24 free fermions in a polyomino of 15 squares

· A B · C · ·
D E F G H I J
· K L M N O ·

A to O are unit squares. Spinless fermions fill the lowest 24 levels λₙ of the continuum −∇² in their union, which has hard walls. Bound each level and the total energy. Which level is sin πx sin πy?

Bounds are rounded outwards (lower ones down, upper ones up). Gaps and percentages come from the printed bounds.

With area 15, the Li–Yau bound on the sum is 2π×24²/15 ≥ 241.2. Cutting the region into rectangles, and freeing each side that isn't entirely wall, lowers every level. A rectangle's levels are π² times the sum of (half-waves/length)² along x and y:

piece | size | hard on | levels/π²
AB | 2×1 | left, right, top | (1/2)² + (1/2)² = 1/2; 1 + (1/2)² = 5/4; too high: (1/2)² + (3/2)² = 5/2
C | 1×1 | left, right, top | 1 + (1/2)² = 5/4; too high: 1 + (3/2)² = 13/4
D | 1×1 | left, bottom, top | (1/2)² + 1 = 5/4; too high: (3/2)² + 1 = 13/4
EFGHIKLMNO | 5×2 | bottom | 0 + (1/4)² = 1/16; (1/5)² + (1/4)² = 41/400; (2/5)² + (1/4)² = 89/400; (3/5)² + (1/4)² = 169/400; 0 + (3/4)² = 9/16; (1/5)² + (3/4)² = 241/400; (4/5)² + (1/4)² = 281/400; (2/5)² + (3/4)² = 289/400; (3/5)² + (3/4)² = 369/400; 1 + (1/4)² = 17/16; (4/5)² + (3/4)² = 481/400; (6/5)² + (1/4)² = 601/400; 0 + (5/4)² = 25/16; 1 + (3/4)² = 25/16; (1/5)² + (5/4)² = 641/400; (2/5)² + (5/4)² = 689/400; (3/5)² + (5/4)² = 769/400; (6/5)² + (3/4)² = 801/400; (7/5)² + (1/4)² = 809/400; too high: (4/5)² + (5/4)² = 881/400
J | 1×1 | right, bottom, top | (1/2)² + 1 = 5/4; too high: (3/2)² + 1 = 13/4

Hard partitions raise every level:

piece | size | levels/π²
AB | 2×1 | (1/2)² + 1 = 5/4; 1 + 1 = 2; too high: (3/2)² + 1 = 13/4
C, D, J | 1×1 | 1 + 1 = 2; too high: 1 + 2² = 5
EFGHIKLMNO | 5×2 | (1/5)² + (1/2)² = 29/100; (2/5)² + (1/2)² = 41/100; (3/5)² + (1/2)² = 61/100; (4/5)² + (1/2)² = 89/100; (1/5)² + 1 = 26/25; (2/5)² + 1 = 29/25; 1 + (1/2)² = 5/4; (3/5)² + 1 = 34/25; (4/5)² + 1 = 41/25; (6/5)² + (1/2)² = 169/100; 1 + 1 = 2; (7/5)² + (1/2)² = 221/100; (1/5)² + (3/2)² = 229/100; (2/5)² + (3/2)² = 241/100; (6/5)² + 1 = 61/25; (3/5)² + (3/2)² = 261/100; (8/5)² + (1/2)² = 281/100; (4/5)² + (3/2)² = 289/100; (7/5)² + 1 = 74/25; too high: 1 + (3/2)² = 13/4

Crouzeix–Raviart levels μₙ on triangles of diameter at most h give 1/λₙ ≤ 1/μₙ + (0.1893h)² (Liu). This proves λ₂₇ ≥ 29.3, which lets the Lehmann–Goerisch method turn 26 piecewise polynomial Ritz functions into lower bounds. Level by level, there are four lower bounds and two upper ones:

n | ≥ cut | ≥ enclosing 7×3 box | ≥ Liu | ≥ Lehmann | ≤ Ritz | ≤ partitioned
1 | 0.61 | 1.29 | 2.33 | 2.35033 | 2.35034 | 2.87
2 | 1.01 | 1.90 | 3.20 | 3.22510 | 3.22512 | 4.05
3 | 2.19 | 2.90 | 5.03 | 5.05287 | 5.05289 | 6.03
4 | 4.16 | 4.31 | 6.60 | 6.63279 | 6.63280 | 8.79
5 | 4.93 | 4.58 | 7.64 | 7.69959 | 7.69962 | 10.27
6 | 5.55 | 5.19 | 8.91 | 8.99412 | 8.99416 | 11.45
7 | 5.94 | 6.13 | 9.92 | 9.99733 | 9.99736 | 12.34
8 | 6.93 | 6.19 | 10.83 | 10.89777 | 10.89779 | 12.34
9 | 7.13 | 7.60 | 11.92 | 12.00477 | 12.00481 | 13.43
10 | 9.10 | 8.34 | 12.84 | 12.91907 | 12.91908 | 16.19
11 | 10.48 | 9.42 | 14.22 | 14.32923 | 14.32927 | 16.68
12 | 11.86 | 10.07 | 14.51 | 14.61661 | 14.61664 | 19.74
13 | 12.33 | 10.67 | 15.00 | 15.10842 | 15.10845 | 19.74
14 | 12.33 | 10.96 | 16.25 | 16.36643 | 16.36646 | 19.74
15 | 12.33 | 11.63 | 17.48 | 17.60660 | 17.60663 | 19.74
16 | 12.33 | 11.68 | 19.29 | 19.48203 | 19.48208 | 19.74
17 | 14.82 | 13.09 | 19.60 | 19.73920 | 19.73921 | 21.82
18 | 15.42 | 13.98 | 20.63 | 20.84534 | 20.84542 | 22.61
19 | 15.42 | 14.25 | 21.75 | 21.98913 | 21.98923 | 23.79
20 | 15.81 | 14.90 | 22.13 | 22.35110 | 22.35126 | 24.09
21 | 17.00 | 17.12 | 23.49 | 23.76208 | 23.76228 | 25.76
22 | 18.97 | 17.27 | 25.09 | 25.37921 | 25.37967 | 27.74
23 | 19.76 | 17.41 | 25.63 | 25.97582 | 25.97641 | 28.53
24 | 19.96 | 17.74 | 26.04 | 26.36475 | 26.36538 | 29.22

Below, bracketing sums the cut and partitioned columns, and the finer Liu row and the last row sum theirs. The other rows are separate runs. Rows with a polynomial degree use Lehmann–Goerisch and Ritz, on meshes that are plain or graded towards the re-entrant corners. Liu's totals are compared with the last upper bound.

method | size | total ≥ | total ≤ | gap/upper | time
bracketing | 5 and 5 pieces | 256 | 417 | 39% | –
Liu, h = 0.35 | 676 edges | 322.0 | – | 11% | 0.1 s
Liu, h = 0.088 | 11344 edges | 360.3 | – | 0.93% | 2.4 s
degree 2 | 197 functions | no bound, as Ritz value 26 is 30.39 | 378.6 | – | 20 ms
degree 3 | 475 functions | 356.9 | 364.7 | 2.1% | 40 ms
degree 3, graded | 1087 functions | 361.9 | 364.1 | 0.60% | 90 ms
degree 5, graded | 4871 functions | 363.6896 | 363.6924 | 0.00077% | 0.5 s

The function sin πx sin πy vanishes on every grid line, so 2π² = 19.739… is an exact level. Only the enclosure of λ₁₇ contains it, so it is that level, and simple. It has 15 nodal domains, where Courant's theorem allows 17.